Free energy of a spin-1/2 Heisenberg cluster on a wheel of 9 spokes

Quantum spins a, b, c, d, e, f, g, h, i, j of size 1/2 have H = ΣJ S·S′ = a·b + a·c + a·d + a·e + a·f + a·g + a·h + a·i + a·j + 2 (b·c + b·j + c·d + d·e + e·f + f·g + g·h + h·i + i·j). With ħ and Boltzmann's constant 1, bound F = −T ln Z at T = 1.

Bounds are rounded outwards (lower ones down, upper ones up), and the gaps between them come from the printed numbers.

There are 2¹⁰ = 1024 states. With X = S(S + 1) = 3/4, the means mₙ of Hⁿ over them are m₁ = 0, m₂ = ΣJ²XX′/3 = (9×(3/4)² + 9×4×(3/4)²)/3 = 135/16 and, with nine triangles, m₃ = (2/3)ΣΠ(JX) − ΣJ³XX′/6 = (2/3)(9×27/32) − (729/16)/6 = −81/32. Exact integer traces give the next ones as 48573/256, −45765/256, 25716771/4096, −94824891/8192.

Adding angular momenta, a·(b + c + d + e + f + g + h + i + j) ≥ −11/4, 2 c·(b + d) ≥ −2, 2 j·(b + i) ≥ −2, 2 e·(d + f) ≥ −2, 2 g·(f + h) ≥ −2 and 2 h·i ≥ −3/2, so H ≥ −49/4. Parallel spins give the ceiling 27/4.

Z/1024 is the mean over the spectrum of φ(x) = exp(−x), whose derivatives alternate in sign. A Gauss, Radau or Lobatto rule replaces the spectrum by a few weighted nodes with the same first K moments. It fixes none, one or both of those two ends as nodes, and the others are the roots of an orthogonal polynomial. By Hermite's remainder it overestimates Z if it has a node at −49/4, and otherwise underestimates it.
K = 2: Radau gives (135/2536) φ(−49/4) + 0.9468 φ(135/196) ≈ 11125 + 0.5, so F ≥ −16.249.
   Radau gives (27/32) φ(−5/4) + (5/32) φ(27/4) ≈ 2.945 + 0.0002, so F ≤ −8.011.
K = 3: Lobatto gives (29/1444) φ(−49/4) + 0.8675 φ(−13/22) + 0.1124 φ(27/4) ≈ 4197.0 + 1.6 + 0.0001, so F ≥ −15.274.
   Gauss, from the roots of 80x² + 24x − 675, gives 0.47421 φ((−3 − 6√94)/20) + 0.5258 φ((−3 + 6√94)/20) ≈ 10.100 + 0.033, so F ≤ −9.247.
K = 4: Radau, from the roots of 44144x² − 41480x − 334773, gives 0.005545 φ(−49/4) + 0.5687 φ(−2.324) + 0.4258 φ(3.263) ≈ 1159 + 6 + 0.02, so F ≥ −13.992.
   Radau, from the roots of 464x² + 1256x − 2519, gives 0.3006 φ(−4.048) + 0.6479 φ(1.341) + (349/6775) φ(27/4) ≈ 17.22 + 0.17 + 6×10⁻⁵, so F ≤ −9.787.
K = 5: Lobatto, from the roots of 206896x² + 319448x − 1265385, gives 0.0021778 φ(−49/4) + 0.3842 φ(−3.363) + 0.5725 φ(1.819) + 0.04109 φ(27/4) ≈ 455.1 + 11.1 + 0.1 + 5×10⁻⁵, so F ≥ −13.077.
   Gauss, from the roots of x³ + 0.85315x² − 22.232x − 4.6672, gives 0.16332 φ(−5.0625) + 0.6202 φ(−0.2087) + 0.21644 φ(4.418) ≈ 25.802 + 0.764 + 0.003, so F ≤ −10.211.
K = 6: Radau, from the roots of x³ − 0.7053x² − 20.77x + 7.152, gives 0.0007909 φ(−49/4) + 0.2284 φ(−4.393) + 0.6010 φ(0.3423) + 0.1698 φ(4.756) ≈ 165.3 + 18.5 + 0.4 + 0.001, so F ≥ −12.148.
   Radau, from the roots of x³ + 4.182x² − 13.22x − 22.74, gives 0.095475 φ(−5.7874) + 0.5160 φ(−1.336) + 0.3626 φ(2.941) + 0.02594 φ(27/4) ≈ 31.14 + 1.96 + 0.02 + 3×10⁻⁵, so F ≤ −10.431.

Twenty traces took 0.6 s. Gaps are relative to −T ln 1024 − F, which is 3.73 at the last row's midpoint, and some odd K are skipped.
K | F ≥ | F ≤ | gap
6 | −12.148 | −10.431 | 46%
7 | −11.455 | −10.556 | 24%
8 | −11.012 | −10.619 | 11%
9 | −10.774 | −10.643 | 3.5%
10 | −10.699 | −10.654 | 1.2%
12 | −10.6612 | −10.6580 | 0.086%
14 | −10.65861 | −10.65840 | 0.0056%
16 | −10.658441 | −10.658430 | 0.00029%
17 | −10.6584328 | −10.6584314 | 3.8×10⁻⁵%
For the lower bound at K = 6, the bond-by-bond floor −81/4 gives −16.850, and the floor −8.35 from a certified diagonalization gives −10.929.

The susceptibility has χT = tr M²e^(−H/T)/Z, with M = ΣSᶻ. The same rules bound that trace, on the spectrum weighted by M², and it is divided by the opposite bound on Z. The mean of M² over all states is ΣX/3 = 5/2, that of M²H is (2/9)ΣJXX′ = 27/8, and higher powers of H give 801/32, 10179/128, 313677/512, 5211387/2048. With K = 12:
T | F ≥ | F ≤ | χT ≥ | χT ≤
4 | −28.791 | −28.790 | 1.775 | 1.776
2 | −15.948 | −15.947 | 1.259 | 1.260
1 | −10.662 | −10.658 | 0.678 | 0.683
1/2 | −9.51 | −8.94 | 0.09 | 1.56
1/4 | −10.80 | −8.35 | 4×10⁻⁶ | no useful bound